Conserved strings in an Ising model with transverse fields on some sites on a tree of five sites

Each site has a spin ½ with Pauli matrices X, Y, Z, and a string is a product of these. Find the lowest eigenvalue E₀, and the next, of
  (a) H = −2Z₁Z₂ − 2Z₂Z₃ − 2Z₂Z₄ − 2Z₄Z₅ − 4X₁ − 3X₄
  (b) H = 2Z₁Z₂ + 2Z₂Z₃ + 2Z₂Z₄ + 2Z₄Z₅ − 3X₄
  (c) H = 2Z₁Z₂ + 2Z₂Z₃ + 2Z₂Z₄ + Z₄Z₅ − 2X₁ − 2X₄
  (d) H = 3Z₁Z₂ + 3Z₂Z₃ + 3Z₂Z₄ + 3Z₄Z₅ − 2X₂

Lower bounds are rounded down. Percentages come from the rounded numbers as printed.

(a) A sum Σ aP of mutually anticommuting strings squares to Σ a², so it is at least −√(Σ a²). Splitting the terms into such groups,
  −4X₁ − 2Z₁Z₂ ≥ −√(16 + 4) = −2√5
  −3X₄ − 2Z₂Z₄ ≥ −√(9 + 4) = −√13
  −2Z₂Z₃ − 2Z₄Z₅ ≥ −4 (term by term)
and E₀ ≥ −4 − 2√5 − √13 ≥ −12.0777.

The independent strings q₁ = Z₂Z₃ and q₂ = Z₂Z₅ commute with each other and with every term, so each can be set to ±1. Since Z₄Z₅ = q₂·Z₂Z₄, Z₂Z₃ = q₁,
  H = −2q₁ − 2Z₁Z₂ − 4X₁ + (−2 − 2q₂)Z₂Z₄ − 3X₄.
Here Z₁Z₂ and X₁ anticommute, and Z₂Z₄ and X₄ anticommute, while the two groups commute. In a sector both groups and their product are traceless, so each gives a square root with either sign.

Each row is a sector. Its lowest level is the constant, if any, minus the length of each vector of coefficients.
q₁ q₂ | constant | coefficients of Z₁Z₂, X₁ | coefficients of Z₂Z₄, X₄ | lowest level
+ + | −2 | (−2, −4) | (−4, −3) | −7 − 2√5 ≈ −11.472
+ − | −2 | (−2, −4) | (0, −3) | −5 − 2√5 ≈ −9.472
− + | 2 | (−2, −4) | (−4, −3) | −3 − 2√5 ≈ −7.472
− − | 2 | (−2, −4) | (0, −3) | −1 − 2√5 ≈ −5.472

Each choice of the q's and of the roots' signs holds two states. So E₀ = −7 − 2√5 ≈ −11.4721, with two states. The next level is −5 − 2√5, and the gap is 2. The first bound was 5.3% too low.

(b) Grouping the terms,
  −3X₄ + 2Z₂Z₄ ≥ −√(9 + 4) = −√13
  2Z₁Z₂ + 2Z₂Z₃ + 2Z₄Z₅ ≥ −6 (term by term)
and E₀ ≥ −6 − √13 ≥ −9.6056.

The independent strings q₁ = Z₁Z₂, q₂ = Z₂Z₃ and q₃ = Z₂Z₅ commute with each other and with every term, so each can be set to ±1. Since Z₄Z₅ = q₃·Z₂Z₄, Z₁Z₂ = q₁, Z₂Z₃ = q₂,
  H = 2q₁ + 2q₂ + (2 + 2q₃)Z₂Z₄ − 3X₄.
Here Z₂Z₄ and X₄ anticommute. In a sector their sum is traceless, and gives a square root with either sign.

q₁ q₂ q₃ | constant | coefficients of Z₂Z₄, X₄ | lowest level
+ + + | 4 | (4, −3) | −1
+ + − | 4 | (0, −3) | 1
+ − + | 0 | (4, −3) | −5
+ − − | 0 | (0, −3) | −3
− + + | 0 | (4, −3) | −5
− + − | 0 | (0, −3) | −3
− − + | −4 | (4, −3) | −9
− − − | −4 | (0, −3) | −7

Each choice of the q's and of the roots' signs holds two states. So E₀ = −9, with two states. The next level is −7, and the gap is 2. The first bound was 6.7% too low.

(c) Grouping the terms,
  −2X₁ + 2Z₁Z₂ ≥ −√(4 + 4) = −2√2
  −2X₄ + 2Z₂Z₄ ≥ −√(4 + 4) = −2√2
  2Z₂Z₃ + Z₄Z₅ ≥ −3 (term by term)
and E₀ ≥ −3 − 4√2 ≥ −8.6569.

The independent strings q₁ = Z₂Z₃ and q₂ = Z₂Z₅ commute with each other and with every term, so each can be set to ±1. Since Z₄Z₅ = q₂·Z₂Z₄, Z₂Z₃ = q₁,
  H = 2q₁ + 2Z₁Z₂ − 2X₁ + (2 + q₂)Z₂Z₄ − 2X₄.
Here Z₁Z₂ and X₁ anticommute, and Z₂Z₄ and X₄ anticommute, while the two groups commute. In a sector both groups and their product are traceless, so each gives a square root with either sign.

q₁ q₂ | constant | coefficients of Z₁Z₂, X₁ | coefficients of Z₂Z₄, X₄ | lowest level
+ + | 2 | (2, −2) | (3, −2) | 2 − 2√2 − √13 ≈ −4.434
+ − | 2 | (2, −2) | (1, −2) | 2 − 2√2 − √5 ≈ −3.064
− + | −2 | (2, −2) | (3, −2) | −2 − 2√2 − √13 ≈ −8.434
− − | −2 | (2, −2) | (1, −2) | −2 − 2√2 − √5 ≈ −7.064

Each choice of the q's and of the roots' signs holds two states. So E₀ = −2 − 2√2 − √13 ≈ −8.4340, with two states. The next level is −2 − 2√2 − √5, and the gap is −√5 + √13 ≈ 1.3695. The first bound was 2.6% too low.

(d) Grouping the terms,
  −2X₂ + 3Z₁Z₂ ≥ −√(4 + 9) = −√13
  3Z₂Z₃ + 3Z₂Z₄ + 3Z₄Z₅ ≥ −9 (term by term)
and E₀ ≥ −9 − √13 ≥ −12.6056.

The independent strings q₁ = Z₁Z₃, q₂ = Z₁Z₄ and q₃ = Z₄Z₅ commute with each other and with every term, so each can be set to ±1. Since Z₂Z₃ = q₁·Z₁Z₂, Z₂Z₄ = q₂·Z₁Z₂, Z₄Z₅ = q₃,
  H = 3q₃ + (3 + 3q₁ + 3q₂)Z₁Z₂ − 2X₂.
Here Z₁Z₂ and X₂ anticommute. In a sector their sum is traceless, and gives a square root with either sign.

q₁ q₂ q₃ | constant | coefficients of Z₁Z₂, X₂ | lowest level
+ + + | 3 | (9, −2) | 3 − √85 ≈ −6.220
+ + − | −3 | (9, −2) | −3 − √85 ≈ −12.220
+ − + | 3 | (3, −2) | 3 − √13 ≈ −0.606
+ − − | −3 | (3, −2) | −3 − √13 ≈ −6.606
− + + | 3 | (3, −2) | 3 − √13 ≈ −0.606
− + − | −3 | (3, −2) | −3 − √13 ≈ −6.606
− − + | 3 | (−3, −2) | 3 − √13 ≈ −0.606
− − − | −3 | (−3, −2) | −3 − √13 ≈ −6.606

Each choice of the q's and of the roots' signs holds two states. So E₀ = −3 − √85 ≈ −12.2195, with two states. The next level is −3 − √13, and the gap is −√13 + √85 ≈ 5.6140. The first bound was 3.2% too low.